Closed-walk bounds for the Kitaev model on a modulated square-octagon lattice, K = (3, 2, 1)

Spins 1/2, with their three Pauli matrices Γ, sit on an infinite square-octagon lattice with a periodic pattern of couplings. Its 2D cell has eight sites (A1 to A4, B1 to B4), and B2(0,1) is B2 shifted by (0,1) cells. Each cell's twelve bonds form three symmetry classes:
class 1, K₁ = 3: A1–A2, A1–A4, A2–A3, A3–A4 (making squares)
class 2, K₂ = 2: B1–B2, B1–B3, B2–B4, B3–B4 (making squares)
class 3, K₃ = 1: A1–B1, A2–B2(0,1), A3–B4(1,1), A4–B3(1,0) (making dimers)
A site uses a different Γ for each of its bonds in H = Σ K ΓᵢΓⱼ. Bound the ground-state energy per site, e, without assuming a flux sector.

Bounds are rounded outwards (lower ones down, upper ones up), and any percentage after “over” down. Gaps come from the printed bounds.

Kitaev's mapping turns H into free Majorana fermions with conserved bond signs uᵢⱼ = −uⱼᵢ = ±1. For the best signs, e = −⟨|ε|⟩/2, averaged over the eigenvalues ε of Mᵢⱼ = iKuᵢⱼ. Row sums show |ε| ≤ 7. The moments μₙ = ⟨εⁿ⟩ count closed walks, and odd loops cancel against their reverses. Let w₁, w₂, w₃ be the mean product of iu around these loops, from −1 (π flux) to 1:
w₁: A1–A2–A3–A4, one square a cell
w₂: B1–B2–B4–B3, one square a cell
w₃: A1–A2–B2(0,1)–B4(0,1)–A3(−1,0)–A4(−1,0)–B3–B1, two octagons a cell
With ΣK² = 19 at A1 and 9 at B1,
  μ₂ = 14
  μ₄ = 344 + 81w₁ + 16w₂
  μ₆ = 10226 + 4860w₁ + 480w₂
  μ₈ = 339649 + 225504w₁ + 12864w₂ + 144w₃

Cauchy–Schwarz gives e ≥ −√μ₂/2 ≥ −1.8709. An even polynomial that touches t = |ε| from above at 3 and 5 uses more:
  17775 + 3811t² − 83t⁴ + t⁶ − 15360t = (t − 3)²(t − 5)²(79 + 16t + t²) ≥ 0.
Averaging gives 15360⟨|ε|⟩ ≤ 52803 − 1863w₁ − 848w₂, which is at most 55514, at w₁ = −1 and w₂ = −1. So e ≥ −27757/15360 > −1.8071.

For a trial sector, take u = 1 along each bond as listed, but −1 on B3–B4, repeated in every cell. Then w₁ = −1, w₂ = −1 and w₃ = −1, and this sector has μ₄ = 247 and μ₆ = 4886. Hölder's inequality gives e ≤ −√(μ₂³/μ₄)/2 ≤ −1.6665, and polynomials under |ε| of degree 8, 12, 16, 20 and 60 give −1.8007, −1.8032, −1.8037, −1.8037 and −1.8037. An uncertified band sum is −1.8038.

Any even polynomial above |ε| on [0, 7] bounds e from below once every loop is given its worst flux. A linear program picks one of each degree, and Sturm's theorem checks it. The last two columns describe the uncertified optimum, and like the gap they use the loop relations.
degree | loop types | e ≥ | with loop relations | relative gap to −1.8037 | touches at t | w₁, w₂, w₃
2 | 0 | −1.8709 | −1.8709 | 3.7% | 3.7 | –
4 | 2 | −1.8400 | −1.8400 | 2.0% | 3.5, 7.0 | −1, −1
6 | 2 | −1.8043 | −1.8043 | 0.033% | 2.6, 4.6 | −1, −1
8 | 3 | −1.8041 | −1.8041 | 0.022% | 2.6, 4.6, 7.0 | −1, −1, −1
10 | 6 | −1.8039 | −1.8039 | 0.011% | 2.6, 3.7, 4.6 | −1, −1, −1
12 | 9 | −1.8039 | −1.8039 | 0.011% | 2.6, 3.6, 4.6, 7.0 | −1, −1, −1
14 | 17 | −1.8039 | −1.8038 | 0.0055% | 2.5, 2.9, 4.5, 4.6, 4.8 | −1, −1, −1
16 | 38 | −1.8039 | −1.8038 | 0.0055% | 2.5, 2.8, 4.5, 4.7 | −1, −1, −1
18 | 79 | −1.8039 | −1.8038 | 0.0055% | 2.4, 2.5, 2.7, 2.8, 4.3, 4.4, 4.6, 4.7, 4.8 | −1, −1, −1
20 | 175 | −1.8039 | −1.8038 | 0.0055% | 2.4, 2.7, 2.8, 3.6, 4.5, 4.7 | −1, −1, −1
The 11458 loop relations at degree 20 are among the linear inequalities that follow when two loops' signs fix that of a third.

The best lower bound is the table's entry for degree 14 with loop relations, from a separate polynomial that isn't printed. So −1.8038 ≤ e ≤ −1.8037. At degree 20 with the loop relations, w₁ ≥ −0.99 would force e ≥ −1.8028, so over 99% of those squares have π flux; and w₂ ≥ −0.99 would force e ≥ −1.8032, so over 99% of those squares have π flux; and w₃ ≥ −0.54 would force e ≥ −1.8036, so over 77% of those octagons have π flux.